Freezing one spin at a time: a lower bound for a C₁₂H₁₀ hydrocarbon with one square and one pentagon in the Hubbard model

The molecule is C₁₂H₁₀, with the SMILES C=CC(=C)C1=CC2=CC(=C)C2=C1. Its 12 carbons, numbered in that order, have one π orbital each, and the 13 bonds are 1–2–3–4, 5–6–7–8–9–10, 11–12, 3–5, 5–12, 7–11 and 9–11. The Hamiltonian is H = −Σ tᵢⱼhᵢⱼ + U Σ nᵢ↑nᵢ↓, where hᵢⱼ = Σσ (c†ᵢσ cⱼσ + h.c.) hops along a bond. The hopping tᵢⱼ is 1.1 on 1–2, 3–4, 5–6, 7–8, 9–10 and 11–12, and 0.9 on the other bonds, with U = 2.

We bound E₀, the lowest energy of this finite lattice model with 12 π electrons, from below using only 12×12 matrices.

Bounds are rounded outwards (lower ones down, upper ones up), unless marked “about”. Gaps and percentages come from the printed numbers.

The Hückel levels are −2.423, −1.894, −1.312, −0.922, −0.777, −0.464, 0.324, 0.754, 0.969, 1.415, 2.065 and 2.265, so 12 free electrons close a shell below a gap of 0.788. Minimizing the one-body part and the interaction separately gives about −15.58. From above, the best determinant found, which breaks spin symmetry with |n↑ − n↓| up to 0.33, gives −9.571 and a Lanczos vector of spin 0 over 853,776 determinants gives E₀ ≤ −10.545, a correlation energy of 0.974.

Every multiplet has a state with six electrons of each spin. Write H = H↑ + H↓, where H↑ has the up spins' one-body terms and half of the interaction. The down electrons don't move in H↑ (a Falicov–Kimball model), so its minimum is found by freezing them on six atoms, raising those by 1, and filling the lowest six levels. H↓ has the same minimum. There are 924 patterns, and all were bounded in interval arithmetic in 0.09 s. These are the lowest eight and the highest two. A bond is cut if just one of its ends holds a frozen electron.

frozen on | equivalent patterns | bonds cut | moving electrons there | energy ≥
{1, 3, 6, 8, 10, 12} | 1 | 11 | 1.79 | −5.4719
{1, 3, 6, 8, 10, 11} | 1 | 12 | 1.78 | −5.4703
{2, 4, 5, 8, 10, 11} | 1 | 12 | 1.79 | −5.4566
{1, 3, 6, 8, 9, 12} | 1 | 11 | 1.84 | −5.4437
{2, 4, 5, 8, 9, 11} | 1 | 10 | 1.86 | −5.4422
{1, 3, 5, 8, 10, 11} | 1 | 11 | 1.83 | −5.4352
{2, 3, 6, 8, 10, 11} | 1 | 11 | 1.84 | −5.4266
{2, 3, 6, 8, 10, 12} | 1 | 10 | 1.86 | −5.4265
{1, 2, 3, 4, 5, 6} | 1 | 2 | 2.76 | −4.8539
{5, 6, 9, 10, 11, 12} | 1 | 4 | 2.69 | −4.8495

With {1, 3, 6, 8, 10, 12} frozen, the filled levels are −2.116, −1.494, −0.906, −0.506, −0.336 and −0.113, and the next is 1.133. Before rounding, the filled levels add up to the table's first energy, so E₀ ≥ 2×(−5.4719) = −10.9438. That closes 92% of the distance from −15.58 to the upper bound and leaves 41% of the correlation energy.

Nothing yet makes the frozen and the moving electrons share one density, as the two spins do at Sᶻ = 0 in any multiplet. Adding Σ wᵢ(nᵢ↑ − nᵢ↓) to H↑ and subtracting it from H↓ leaves H unchanged, and keeps the halves mirror images. A moving electron now pays wᵢ and a frozen one −wᵢ. The table gives densities per spin and atom for the pattern above, each rounded on its own, and tuned values of w, with w₁ = 0.

atom | frozen | moving | trial state | w
1 | 1 | 0.26 | 0.50 | 0
2 | 0 | 0.69 | 0.50 | 0.01
3 | 1 | 0.33 | 0.50 | 0
4 | 0 | 0.77 | 0.50 | 0.02
5 | 0 | 0.70 | 0.51 | 0.1
6 | 1 | 0.31 | 0.51 | 0.14
7 | 0 | 0.69 | 0.50 | −0.02
8 | 1 | 0.27 | 0.45 | −0.1
9 | 0 | 0.67 | 0.50 | 0.04
10 | 1 | 0.27 | 0.51 | 0.07
11 | 0 | 0.70 | 0.51 | 0.1
12 | 1 | 0.36 | 0.51 | 0.09

lowest patterns now | bonds cut | filled levels' sum ≥ | Σw over the pattern | energy ≥
{2, 4, 5, 7, 9, 11} | 11 | −5.1857 | 0.25 | −5.4357
{1, 3, 6, 8, 10, 11} | 12 | −5.2253 | 0.21 | −5.4353
{1, 3, 6, 8, 10, 12} | 11 | −5.2340 | 0.2 | −5.4340
{2, 4, 5, 6, 10, 12} | 7 | −5.0039 | 0.43 | −5.4339
{2, 4, 6, 7, 9, 12} | 11 | −5.1537 | 0.28 | −5.4337
{1, 3, 6, 9, 10, 12} | 10 | −5.0897 | 0.34 | −5.4297

So E₀ ≥ 2×(−5.4357) = −10.8714, and the gap shrinks by 18%, to 34% of the correlation energy. For other U and electron numbers N the same steps give:

U | N | a lowest pattern at w = 0 | bonds cut | E₀ ≥ | with tuned w | E₀ ≤ (determinant)
−4 | 12 | {2, 4, 5, 7, 9, 12} | 12 | −32.138 | −32.089 | −29.662
0.5 | 12 | {2, 4, 5, 8, 9, 11} | 10 | −14.203 | −14.175 | −14.078
4 | 12 | {1, 3, 6, 8, 10, 11} | 12 | −8.138 | −8.093 | −5.634
8 | 12 | {1, 3, 6, 8, 10, 11} | 12 | −5.182 | −5.178 | −2.972
16 | 12 | {1, 3, 6, 8, 10, 11} | 12 | −2.887 | −2.887 | −1.507
2 | 10 | {4, 6, 8, 10, 11} | 9 | −11.907 | −11.574 | −10.481
2 | 14 | {1, 2, 3, 5, 7, 9, 12} | 9 | −8.125 | −7.723 | −6.695